Sum-rule bounds on the Van Vleck susceptibility of cis-HSiSH

HSiSH is a chain H–Si–S–H′ with dihedral angle τ (0° is cis), with z pointing from Si to S and H in the yz plane on the +y side. It has Si–H = 1.53 Å, Si–S = 2.16 Å, S–H′ = 1.36 Å, ∠HSiS = 95°, ∠H′SSi = 102° and τ = 0°. Ĥ is the Coulomb Hamiltonian of 8 electrons (24 more are frozen) in 8 orbitals: 11a′² 12a′² 3a″² 13a′² of Hartree–Fock (RHF) in aug-cc-pVDZ, and the 4 virtual combinations spanning their coupled response to a magnetic field along x. Its rounded integrals define a finite-basis problem, not the continuum one. Energies are in Eh, with totals counted from E(RHF) = −687.612 Eh. The Fock levels are 11a′ −0.558 (49% on S), 12a′ −0.430 (64% on S), 3a″ −0.397 (91% on S), 13a′ −0.347 (79% on Si), v₁ 0.135, v₂ 0.264, v₃ 0.382 and v₄ 0.486. Percentages are uncertified weights of orbitals on atoms and, below, of vectors in excitations i → a of the RHF determinant (only the largest are listed).

ψ is the lowest of 924 ¹A′ states (in Cs). An excited state n, at ω above it, has strength s = |⟨n|L_x|ψ⟩|², with the electrons' angular momentum taken about the centre of nuclear charge. Bound ξ_xx = ½Σs/ω in atomic units, from the sums m_k = Σsωᵏ, which are expectation values in ψ, and a sharp floor under ω. Bounds are rounded outwards. Widths are taken from the printed bounds; other table entries, intermediate steps and diagnostics use unrounded values.

L_x takes ψ into 923 excited ¹A′ states, as 29% 13a′ → v₁, 22% 11a′ → v₂ and 12% 12a′ → v₁. The lowest (97% 13a′ → v₁) has ω ≥ Δ = 0.282. Both ψ and Δ come from an untimed diagonalization, and are then verified. The sums are m₀ = 12.7317, m₁ = 5.87361, m₂ = 3.12621 and m₃ = 1.87432. Putting every ω at Δ gives Unsöld's ξ_xx ≤ ½m₀/Δ = 6.3658/0.282 ≈ 22.6. The mean is a₁ = m₁/m₀ = 0.46134, so by convexity ξ_xx ≥ 6.3658/0.46134 ≈ 13.7. With the variance b₁² = m₂/m₀ − a₁² ≈ 0.03271, the worst case is a 2×2 matrix with elements a₁, b₁ and a* that has one level at Δ. That needs a* = 0.282 + 0.03271/(0.46134 − 0.282) ≈ 0.4644, so ξ_xx ≤ 6.3658/(0.46134 − 0.03271/0.4644) ≈ 16.3. From m₃ the true element is a₂ ≈ 0.5761, and 6.3658/(0.46134 − 0.03271/0.5761) ≈ 15.73 is a lower bound again. In general the sums through m_2k fix k Lanczos steps, and ξ_xx = ½m₀/(a₁ − b₁²/(a₂ − b₂²/…)). As the derivatives of 1/ω alternate in sign, this is too low when cut off after a_k (Gauss), and too high when closed by the a* that puts a pole at Δ (Radau):
k | a_k | b_k | a* | ξ_xx ≥ | ≤ | width/middle
1 | 0.4613 | 0.1809 | 0.4644 | 13.7 | 16.3 | 17%
2 | 0.5761 | 0.2327 | 0.7669 | 15.73 | 16.06 | 2.1%
3 | 1.216 | 0.4507 | 0.7343 | 15.922 | 15.985 | 0.39%
4 | 1.149 | 0.4984 | 0.8814 | 15.958 | 15.973 | 0.094%
5 | 1.557 | 0.7259 | 1.062 | 15.9651 | 15.9695 | 0.028%

The 5 steps take 6 ms. At k = 2, Gauss puts the rounded strengths 8.29 at 0.329 and 4.44 at 0.708, and Radau 5.76 at 0.282, 6.34 at 0.576 and 0.63 at 0.946. The uncertified spectrum's main lines are 4.47 at 0.282 (97% 13a′ → v₁), 2.21 at 0.349 (90% 12a′ → v₁) and 2.20 at 0.598 (45% 11a′ → v₂). Radau's pole at Δ gives 64% of its bound, and the real level 50% of ξ_xx. The upper side has 26% of the unrounded slack.

For comparison, coupled Hartree–Fock with all electrons and all of aug-cc-pVDZ gives ξ_xx = 19.4 (uncertified).

Changing Si–H from 1.53 Å, with new orbitals:
Si–H | Δ | m₀ | a₁ | b₁ | ξ_xx at k = 1 | at k = 5
1.30 Å | 0.295 | 12.40 | 0.4777 | 0.180 | [12.9, 15.2] | [14.8334, 14.8370]
1.80 Å | 0.260 | 12.91 | 0.4391 | 0.180 | [14.6, 17.7] | [17.3516, 17.3575]
2.10 Å | 0.231 | 13.13 | 0.4206 | 0.177 | [15.6, 19.3] | [18.9032, 18.9102]

So ξ_xx rises at each step from 1.30 Å to 2.10 Å.